Moment hierarchy for the spin-1/2 Heisenberg model on a 1/8-depleted body-centred cubic lattice

Spins 1/2 sit on an infinite body-centred cubic lattice with 1/8 of its sites removed. Its 3D cell has seven sites (A1 to A3, B1 to B4), and B1(0,1,0) is B1 shifted by (0,1,0) cells. Each cell's 24 bonds are equivalent, with J = 1: A1–B1, A1–B1(0,1,0), A1–B2, A1–B2(1,0,0), A1–B3, A1–B3(0,0,−1), A1–B4(0,0,−1), A1–B4(1,1,0), A2–B1(−1,0,0), A2–B1(0,1,1), A2–B2, A2–B2(0,0,1), A2–B3, A2–B3(−1,0,0), A2–B4, A2–B4(0,1,0), A3–B1, A3–B1(−1,0,0), A3–B2, A3–B2(0,−1,0), A3–B3, A3–B3(−1,−1,−1), A3–B4, A3–B4(0,0,−1).
H = Σ J Sᵢ·Sⱼ counts each bond once, with ħ = 1. Bound the ground-state energy per site, e.

Bounds and proved ranges are rounded outwards (lower ends down, upper ends up). Gaps and percentages come from the printed numbers.

Let c be the mean of ⟨S·S⟩ over the bonds. Then e = (24/7)c. Squares give a first bound. Their four-spin terms cancel by S×S = iS, and an unbonded pair is given its extreme S·S.
Let S be A1's spin, and L the sum over B1, B1(0,1,0), B2, B2(1,0,0), B3, B3(0,0,−1), B4(0,0,−1), B4(1,1,0). For U = −5S − 0.5 L + iS×L and V = 2.5 + S·L,
  0 ≤ U†·U + V² = 25 + 18S·L + L².
On average S·L = 8c and L² ≤ 20, so 144c ≥ −45.
Multiplying by 1/42 gives e ≥ −1.0715.

Any state bounds e from above. These repeat a unit along the given cell vectors, perhaps with commuting or disjoint gates on top, so that interval arithmetic can evaluate them on the infinite lattice.
optimized unit | repeated by | e ≤
seven unentangled spins | (1,0,0) (0,1,0) (0,0,1) | −0.8571
seven spins with 24 commuting gates exp(−iθSᶻSᶻ), one a bond, in local axes | (1,0,0) (0,1,0) (0,0,1) | −0.9879
one 14-site cluster | (1,1,2) (1,0,0) (0,1,0) | −0.9291
one 14-site cluster joined by two 4-site and two 3-site gates | (1,1,2) (1,0,0) (0,1,0) | −0.9669

The matrix ⟨P†Q⟩ over any list of operators is positive semidefinite in every state. A ground state averaged over symmetries keeps its energy, so entries can be equated under translations and 48 point operations, and many vanish or coincide by spin symmetries and time reversal. Optimizing over the remaining entries, or moments, is a semidefinite program, whose dual certificate is verified in interval arithmetic. Lists are centred on A1 and B1, with 1 included, and reach is the sum of an operator's sites' distances from the centre, in bonds. For example, with A1, B1, B2 as sites 0 to 2, the matrix's real part, summed over components, includes
P \ Q | S₀ | S₁ | S₂ | iS₀×S₁ | iS₀×S₂
S₀ | 3/4 | c | c | −c | −c
S₁ | c | 3/4 | ⟨S₁·S₂⟩ | c | 0
S₂ | c | ⟨S₁·S₂⟩ | 3/4 | 0 | c
iS₀×S₁ | −c | c | 0 | 3/8 − (1/2)c | (1/2)⟨S₁·S₂⟩
iS₀×S₂ | −c | 0 | c | (1/2)⟨S₁·S₂⟩ | 3/8 − (1/2)c

rung | operators added (how many at each centre) | moments | e ≥ | relative gap to −0.9879 | seconds
1 | Sᵢ to reach 1 (9+7) | 8 | −2.5715 | 160% | <0.1
2 | Sᵢ to reach 3 (85+73) | 75 | −2.5715 | 160% | 0.1
3 | Sᵢ·Sⱼ on bonds to reach 3 (48+48) | 148 | −1.5957 | 62% | 0.2
4 | Sᵢ×Sⱼ on bonds to reach 3 (48+48) | 291 | −1.0648 | 7.8% | 0.5
5 | rank-2 SᵢSⱼ on bonds to reach 3 (48+48) | 291 | −1.0648 | 7.8% | 0.7
6 | products of spins two steps apart to reach 2 (144+117) | 869 | −1.0281 | 4.1% | 2
7 | three-spin products to reach 2 (112+60) | 1090 | −1.0279 | 4.0% | 4
8 | Sᵢ to reach 4 (159+171); Sᵢ·Sⱼ on bonds to reach 7 (384+384); three-spin products to reach 3 (272+228) | 4390 | −1.0238 | 3.6% | 72
Rank 2 is the symmetric traceless part of the tensor product, and pairs two steps apart get all three products. Three-spin products live on connected triples, as Sᵢ(Sⱼ·Sₖ) and Sᵢ·(Sⱼ×Sₖ). The levels of an eight-arm star require 8c ≥ −2.5, but rungs 1, 2 and 3 have −6.000, −6.000 and −3.723. Rung 4 has −2.485.

Starting from rung 7's −1.0279, each group of operators is either dropped or extended by one shell, and the extensions' gains were used to choose rung 8:
operators | e ≥ if dropped | next reach (how many) | moments | e ≥ if extended
Sᵢ | −1.0520 | 4 (159+171) | 1972 | −1.0257
Sᵢ·Sⱼ on bonds | −1.0280 | 5 (168+150) | 1648 | −1.0279
Sᵢ×Sⱼ on bonds | −1.0435 | 5 (168+150) | 2195 | −1.0252
rank-2 SᵢSⱼ on bonds | −1.0279 | 5 (168+150) | 2753 | −1.0279
products of spins two steps apart | −1.0463 | not run | – | –
three-spin products | −1.0281 | 3 (272+228) | 1598 | −1.0259
Dropping Sᵢ costs most, 0.0241 or 60% of that rung's gap. Of the extensions that were run, that of Sᵢ×Sⱼ on bonds gains most, 0.0027 or 6.8% of that rung's gap. Adding Sᵢ·Sⱼ on bonds gained 0.9758 at first, but only 0.0001 of that is lost by dropping them now.

Rung 8 raises the −1.0715 worked out above to −1.0238, with a separate certificate that isn't printed. So −1.0238 ≤ e ≤ −0.9879, which is 0.1308 to 0.1667 below the unentangled state's −0.8571. Quantum Monte Carlo on 1512 sites at temperature 1/40 gives an uncertified −1.0054 ± 0.0002, 51% of the way from the lower bound to the upper. Minimizing and maximizing a mean under rung 7 and e ≤ −0.9879 bounds it too.
symmetry-averaged mean | rung 8, uncertified | proved range
S·S on A1–A3 (2 steps) | 0.224 | 0.159 to 0.248
S·S on A1–A2 (2 steps) | 0.210 | 0.137 to 0.247
S·S on A1–B4 (3 steps) | −0.214 | −0.272 to −0.130
S·S on A1–B1(0,0,−1) (3 steps) | −0.213 | −0.287 to −0.099
S·S on A1–A1(1,1,0) (4 steps) | 0.208 | ≥ 0.010

At other values of the spin S, rung 7 and a state with commuting gates, its repeating unit and angles chosen afresh for each row, give these bounds, beside the rung's uncertified means, all divided by S²:
S | e/S² ≥ | e/S² ≤ | relative gap | c | S·S on A1–A3
1 | −3.7567 | −3.6820 | 2.0% | −1.10 | 0.95
3/2 | −3.6435 | −3.5956 | 1.3% | −1.06 | 0.97
2 | −3.5882 | −3.5531 | 0.99% | −1.05 | 0.98
5/2 | −3.5556 | −3.5279 | 0.79% | −1.04 | 0.98
3 | −3.5340 | −3.5111 | 0.65% | −1.03 | 0.98